Classical spins with off-diagonal terms on the Lieb lattice, with J₁, J₂ and Γ₂

The infinite Lieb lattice consists of the integer points (x, y) with no odd coordinate (type A) or one (type B), with metric R² = x² + y². Each site has a classical unit vector S in three dimensions, and each pair of class 1 has the energy J₁ S·S′ and each pair of class 2 has the energy J₂ S·S′ − Γ₂ n_αn_β(S_αS′_β + S_βS′_α). For the separation (x, y) from S to S′, n is the shortest integer vector along (x, y, 0), and α, β are the axes on which n is not zero.

class | R² | example | pairs per site
1 | 1 | (0,0) to (1,0), A–B | 4/3
2 | 2 | (1,0) to (0,1), B–B | 4/3

Bound the ground-state energy per site, E₀, for (J₁, J₂, Γ₂) = (−3, 1, 2), (4, 1, −2), (−2, −1, 2) and (6, 3, −1).

Decimal bounds are rounded outwards (lower ones down, upper ones up). Gaps come from the printed bounds.

The Luttinger–Tisza method relaxes |S| = 1 on every site to ⟨|S|²⟩ = 1 on average. The energy is then a quadratic form in Fourier modes, so E₀ ≥ min λ(k), where λ is the lowest eigenvalue of Λ = ½ Σ M e^(ik·r), summed over the separations r from one sublattice to another, with M the matrix of a bond S·MS′. Here k·r = ux + vy, and the sublattices are those of (0,0), (0,1) and (1,0). The nonzero upper entries are
Λ(1x,2x) = Λ(1y,2y) = Λ(1z,2z) = J₁ cos v
Λ(1x,3x) = Λ(1y,3y) = Λ(1z,3z) = J₁ cos u
Λ(2x,3x) = Λ(2y,3y) = Λ(2z,3z) = 2J₂ cos u cos v
Λ(2x,3y) = Λ(2y,3x) = 2Γ₂ sin u sin v

Symmetric points of the zone, with some exact eigenvalues, are:
k₁ = (0°, 0°): −2J₂ (×3), and six more
k₂ = (90°, 0°): −J₁ (×3), 0 (×3), J₁ (×3)
k₃ = (90°, 90°): −2Γ₂ (×2), 0 (×5), 2Γ₂ (×2)

For (−3, 1, 2), the largest singular value of M is 3 in class 1 and 3 in class 2, so term by term E₀ ≥ −(4/3)·3 − (4/3)·3 = −8.
In floating point, λ = −3.3589, −3, −4 at the symmetric points. The least found is −4, at k₃. A grid of N steps along each reciprocal period misses at most B(2π/N)²/8, where B sums bounds on Λ's second derivatives in those phases. With B = 9/2, the grids N = 8, 64, 8192 (refined only where needed, in interval arithmetic) each have the least λ = −4, and so prove E₀ ≥ −4.35, −4.0055, −4.0001, in 0.1 s.
Lyons and Kaplan fix ⟨|S|²⟩ on each type of site, so a shift of Λ’s diagonal that sums to zero costs unit spins nothing. Adding −2/3 on A and 1/3 on B lifts the least λ to −11/3, at k₁ and k₃. With B = 9/2, the grid N = 2048 has the least λ = −11/3, and so proves E₀ ≥ −3.6667, in 9 s.
Coplanar spins with periods (2,2), (2,−2), pointing along [−1,1,−2] at (0,0), (2,0); [−2,−1,−1] at (1,0), (2,1); [1,2,−1] at (0,1), (3,0), have energies per site, coupling by coupling, of (−2, 1/3, −2) and E = −11/3. So −3.6667 ≤ E₀ ≤ −11/3. Relative to the size of the upper bound, the gaps were 118% (terms), 9.1% (Luttinger–Tisza) and 0.00091% (Lyons–Kaplan, all from the grid and rounding).

For (4, 1, −2), the largest singular value of M is 4 in class 1 and 3 in class 2, so term by term E₀ ≥ −(4/3)·4 − (4/3)·3 = −28/3.
Here λ = −4.7446, −4, −4 at the symmetric points. The least found is −4.7446, at k₁. With B = 5, the grids N = 8, 64, 8192 each have the least λ = −4.74456, and so prove E₀ ≥ −5.14, −4.7506, −4.7446, in 0.2 s.
Adding 8/9 on A and −4/9 on B lifts the least λ to −40/9, at k₁ and k₃. With B = 5, the grid N = 2048 has the least λ = −40/9, and so proves E₀ ≥ −4.4445, in 10 s.
Coplanar spins, optimized in the 6-site cell with periods (2,2), (2,−2) (directions not listed), have energies (−3.55629, 0.59284, −1.48099) and E ≤ −4.4444. So −4.4445 ≤ E₀ ≤ −4.4444. The gaps were 110% (terms), 6.8% (Luttinger–Tisza) and 0.0023% (Lyons–Kaplan, all from the grid and rounding).

For (−2, −1, 2), the largest singular value of M is 2 in class 1 and 3 in class 2, so term by term E₀ ≥ −(4/3)·2 − (4/3)·3 = −20/3.
Here λ = −4, −2, −4 at the symmetric points. The least found is −4, at k₁ and k₃. With B = 4, the grids N = 8, 64, 2048 each have the least λ = −4, and so prove E₀ ≥ −4.31, −4.0049, −4.0001, in 8 s.
Parallel spins along (0,0,−1) have energies (−8/3, −4/3, 0) and E = −4. So −4.0001 ≤ E₀ ≤ −4. The gaps were 67% (terms) and 0.0025% (Luttinger–Tisza, all from the grid and rounding).

For (6, 3, −1), the largest singular value of M is 6 in class 1 and 4 in class 2, so term by term E₀ ≥ −(4/3)·6 − (4/3)·4 = −40/3.
Here λ = −6, −6, −2 at the symmetric points. The least found is −6, at k₁ and k₂. With B = 7, the grids N = 8, 64, 4096 each have the least λ = −6, and so prove E₀ ≥ −6.54, −6.0085, −6.0001, in 10 s.
Coplanar spins with periods (2,0), (0,2), pointing along [1,0,−1] at (0,0); [0,1,1] at (1,0); [−1,−1,0] at (0,1), have energies (−4, −2, 0) and E = −6. So −6.0001 ≤ E₀ ≤ −6. The gaps were 122% (terms) and 0.0017% (Luttinger–Tisza, all from the grid and rounding).